Four estimates tested against bounds for atoms coupled to cavities on a graph of eight sites and ten bonds

The bonds ⟨ij⟩ are 1–2, 2–3, 2–4, 2–5, 2–6, 2–7, 2–8, 6–7, 6–8, 7–8. N bosonic excitations hop by −Σ t(bᵢ†bⱼ + bⱼ†bᵢ). On sites 1, 3, 4 and 5 a two-level atom holds at most one, at energy δ, and elsewhere a cavity holds any number, at energy 0. On which side of the lowest eigenvalue E₀ do the usual estimates from three moments of a state φ fall?
  (a) N = 2; t = 1; δ = 0; φ is built from a configuration of lowest energy
  (b) N = 2; t = 1; δ = −2; φ is built from a configuration of lowest energy

Bounds are rounded outwards (lower ones down, upper ones up), while estimates and Ritz values are rounded to the nearest. Percentages come from the rounded numbers as printed.

(a) Use the symmetric wavefunction ψ of the N positions, labelled by the sites' occupations. A hop from a site with n bosons then carries a factor n. No off-diagonal element is positive, so by Perron–Frobenius some ground state is nonnegative and has every symmetry. Up to the site permutations (1 3 4 5), (1 3), (6 7) and (6 8), the amplitudes (with their weights) are ψ₁ on 11000000 (8), ψ₂ on 10100000 (12), ψ₃ on 10000100 (24), ψ₄ on 02000000 (1), ψ₅ on 01000100 (6), ψ₆ on 00000200 (3), ψ₇ on 00000110 (6). The weight w counts the configurations that share an amplitude, times N!/Π nᵢ!. H is symmetric for the squared norm Σ wψ², and ⟨H⟩ = Σ wψ(Hψ)/Σ wψ². On the amplitudes, H acts as
  (Hψ)₁ = −3ψ₂ − 3ψ₃ − ψ₄
  (Hψ)₂ = −2ψ₁
  (Hψ)₃ = −ψ₁ − 2ψ₃ − ψ₅
  (Hψ)₄ = −8ψ₁ − 6ψ₅
  (Hψ)₅ = −4ψ₃ − ψ₄ − 2ψ₅ − ψ₆ − 2ψ₇
  (Hψ)₆ = −2ψ₅ − 4ψ₇
  (Hψ)₇ = −2ψ₅ − 2ψ₆ − 2ψ₇

φ = (1, 0, 0, 0, 0, 0, 0) has Hφ = (0, −2, −1, −8, 0, 0, 0) and H²φ = (17, 0, 2, 0, 12, 0, 0). Its means of H, H² and H³ are 0/8, 136/8, −48/8, so its energy is η = 0, with variance σ² = 17 and third central moment κ = −6. In the span of φ and Hφ, the Ritz values are η + y ± √(y² + σ²) with y = κ/(2σ²), here −3/17 ± √(9/289 + 17) ≈ −4.303, 3.950, and φ's squared overlap with the lower state is p = [1 + y/√(y² + σ²)]/2 ≈ 0.479.

For any positive ψ, the lowest level is a weighted average of the entry-by-entry ratios Hψ/ψ, as the overlap of ψ with that nonnegative ground state shows. So the least ratio is a lower bound (Barta), while ⟨H⟩ is an upper bound. ψ = (16, 5, 12, 56, 41, 30, 30) gives Hψ = (−107, −32, −81, −374, −276, −202, −202), with ratios of about −6.69, −6.4, −6.75, −6.68, −6.73, −6.73, −6.73. The least gives E₀ ≥ −27/4 = −6.75, and ⟨H⟩ = (−13696 − 1920 − 23328 − 20944 − 67896 − 18180 − 36360)/(2048 + 300 + 3456 + 3136 + 10086 + 2700 + 5400) ≤ −6.7213.

Hence −6.75 ≤ E₀ ≤ −6.7213, a gap of 0.43% of the trial energy's depth below the best unsymmetrized configuration (at 0). Numerically (uncertified) E₀ ≈ −6.7218, so the lower bound has 98% of the slack.

Set against that enclosure, the estimates from φ (with the Ritz values and p unrounded) are
  Weinstein, η − σ: −4.123, above E₀
  Temple, η − σ²/(β − η) with the upper Ritz value for β: −4.303, above E₀
  Davidson, which multiplies the lower Ritz value's gain on η by 2 − p: −6.547, above E₀
  connected moments, η − σ⁴/κ: 48.167, above E₀
Temple's formula has returned the lower Ritz value, an upper bound: it needs a β that is at most the second level. Weinstein's interval η ± σ always holds some level, but here not the lowest.

(b) Now
  (Hψ)₁ = −2ψ₁ − 3ψ₂ − 3ψ₃ − ψ₄
  (Hψ)₂ = −2ψ₁ − 4ψ₂
  (Hψ)₃ = −ψ₁ − 4ψ₃ − ψ₅
  (Hψ)₄ = −8ψ₁ − 6ψ₅
  (Hψ)₅ = −4ψ₃ − ψ₄ − 2ψ₅ − ψ₆ − 2ψ₇
  (Hψ)₆ = −2ψ₅ − 4ψ₇
  (Hψ)₇ = −2ψ₅ − 2ψ₆ − 2ψ₇

φ = (0, 1, 0, 0, 0, 0, 0) has Hφ = (−3, −4, 0, 0, 0, 0, 0) and H²φ = (18, 22, 3, 24, 0, 0, 0). Its means of H, H² and H³ are −48/12, 264/12, −1488/12, so η = −4, with σ² = 6 and κ = 12. The Ritz values are −3 ± √(1 + 6) ≈ −5.646, −0.354, and p ≈ 0.689.

ψ = (16, 9, 10, 32, 19, 11, 11) gives Hψ = (−121, −68, −75, −242, −143, −82, −82), with ratios of about −7.56, −7.56, −7.5, −7.56, −7.53, −7.45, −7.45. The least gives E₀ ≥ −121/16 = −7.5625, and ⟨H⟩ = (−15488 − 7344 − 18000 − 7744 − 16302 − 2706 − 5412)/(2048 + 972 + 2400 + 1024 + 2166 + 363 + 726) ≤ −7.5261.

Hence −7.5625 ≤ E₀ ≤ −7.5261, a gap of 1.0% of the trial energy's depth below the best unsymmetrized configuration (at −4). Numerically E₀ ≈ −7.5266, so the lower bound has 99% of the slack.

Set against that enclosure, the estimates from φ (with the Ritz values and p unrounded) are
  Weinstein: −6.449, above E₀
  Temple: −5.646, above E₀
  Davidson: −6.158, above E₀
  connected moments: −7.000, above E₀